4 particles with the Yukawa repulsion exp(−5r)/r in a periodic 3D cell

4 identical classical particles lie in a periodic cell of volume 4, which is a cube. They and their images interact by v(r) = exp(−5r)/r. Enclose e₀, the least value of the energy per particle e.

Bounds, including the one on the difference from the infinite crystal, are rounded outwards (lower ones down, upper ones up). Gaps come from the printed bounds.

The edges are 1.587, 1.587, 1.587, and the wave exp(2πik·x) with indices (n₁ n₂ n₃) has k² = q/2.52, where q = n₁² + n₂² + n₃². Take Ewald's split v = s + w with s = ∫ exp(−τr²) exp(−6.25/τ) dτ/√(πτ) over τ > π, and let a hat denote the Fourier transform. Then e = b + ½ Σ s(r) + ½ Σ m ŵ(k). The first sum is over a particle's partners and images, averaged over particles, and the second over k ≠ 0, with m = |Σ exp(2πik·x)|²/16. The constant is b = [ŵ(0) − w(0)]/2 = 0.01278814. Both sums are nonnegative, and a particle's own images give 2.21×10⁻⁵, so e₀ ≥ 0.01281.

A Bravais lattice fits if its reciprocal basis has integer indices with determinant ±4. The best found are:
basis | q | first three r (partners) | ½ Σ s | ½ Σ m ŵ | e, at most
(1 1 1) (1 −1 1) (1 1 −1) | 3, 3, 3 | 1.122 (12), 1.587 (6), 1.944 (24) | 0.005167351 | 0.002672433 | 0.02062793
(1 0 1) (1 −1 −1) (1 1 −1) | 2, 3, 3 | 0.972 (4), 1.122 (4), 1.485 (8) | 0.00832 | 0.00394 | 0.02505
(1 −1 0) (1 1 0) (1 0 2) | 2, 2, 5 | 0.794 (2), 1.191 (8), 1.587 (6) | 0.01608 | 0.00544 | 0.0344
(1 0 1) (1 0 −1) (0 2 0) | 2, 2, 4 | 0.794 (2), 1.122 (4), 1.375 (8) | 0.01625 | 0.00548 | 0.0346
None of 304 numerical descents beats the first.

Following Delsarte and Yudin, move a function g(x) = Σ g_k cos(2πk·x)/4 from the first sum to the second. Both stay nonnegative if g lies below s summed over images and g_k ≥ −ŵ(k), and the bound rises by [g₀ − g(0)]/2. Linear programs find g, and Taylor bounds on boxes prove the inequality. Gaps are relative to the 0.00784 between b and the upper bound. Unused waves have g_k = 0, so their ½ Σ m ŵ is dropped, which is listed for the best trial on the same scale. The relaxed (dual) optimum can give an unused wave an impossible m ≤ −0.002, and the first with k² < 5.5 is named.
q up to | waves | lower bound | gap | dropped | violated | seconds
1 | 6 | 0.01795 | 34% | 34% | – | 0.05
3 | 26 | 0.020222 | 5.2% | 5.2% | – | 0.05
6 | 80 | 0.02062459 | 0.043% | under 0.1% | – | 0.06 (second of two passes)
9 | 122 | 0.02062779 | 0.0018% | under 0.1% | – | 0.06 (second of two passes)
So 0.02062779 ≤ e₀ ≤ 0.02062793. The smallest gaps also reflect the solver's tolerance, which tightens from row to row.

The waves of the best certificate, with m averaged over those related by symmetry (uncertified; 0 means zero within the solvers' tolerance):
indices | number | q | k | ŵ | ŵ + g_k | m, relaxed | m, trial
(1 0 0) | 6 | 1 | 0.630 | 0.0121 | 0.0145 | 0 | 0
(1 1 0) | 12 | 2 | 0.891 | 0.00252 | 3.3×10⁻⁵ | 0 | 0
(1 1 1) | 8 | 3 | 1.091 | 0.000567 | 0 | 1 | 1
(2 0 0) | 6 | 4 | 1.260 | 0.000134 | 0 | 1 | 1
(2 1 0) | 24 | 5 | 1.409 | 3.26×10⁻⁵ | 1.4×10⁻⁵ | 0 | 0
(2 1 1) | 24 | 6 | 1.543 | 8.15×10⁻⁶ | 1.8×10⁻⁵ | 0 | 0
(2 2 0) | 12 | 8 | 1.782 | 5.33×10⁻⁷ | 0 | 1 | 1
(2 2 1) | 24 | 9 | 1.890 | 1.39×10⁻⁷ | 1.3×10⁻⁵ | 0 | 0
(3 0 0) | 6 | 9 | 1.890 | 1.39×10⁻⁷ | 7.6×10⁻⁵ | 0 | 0

The infinite fcc crystal has e = 0.020627924. The trial matches that, and nothing in this cell is more than 1.4×10⁻⁷ lower.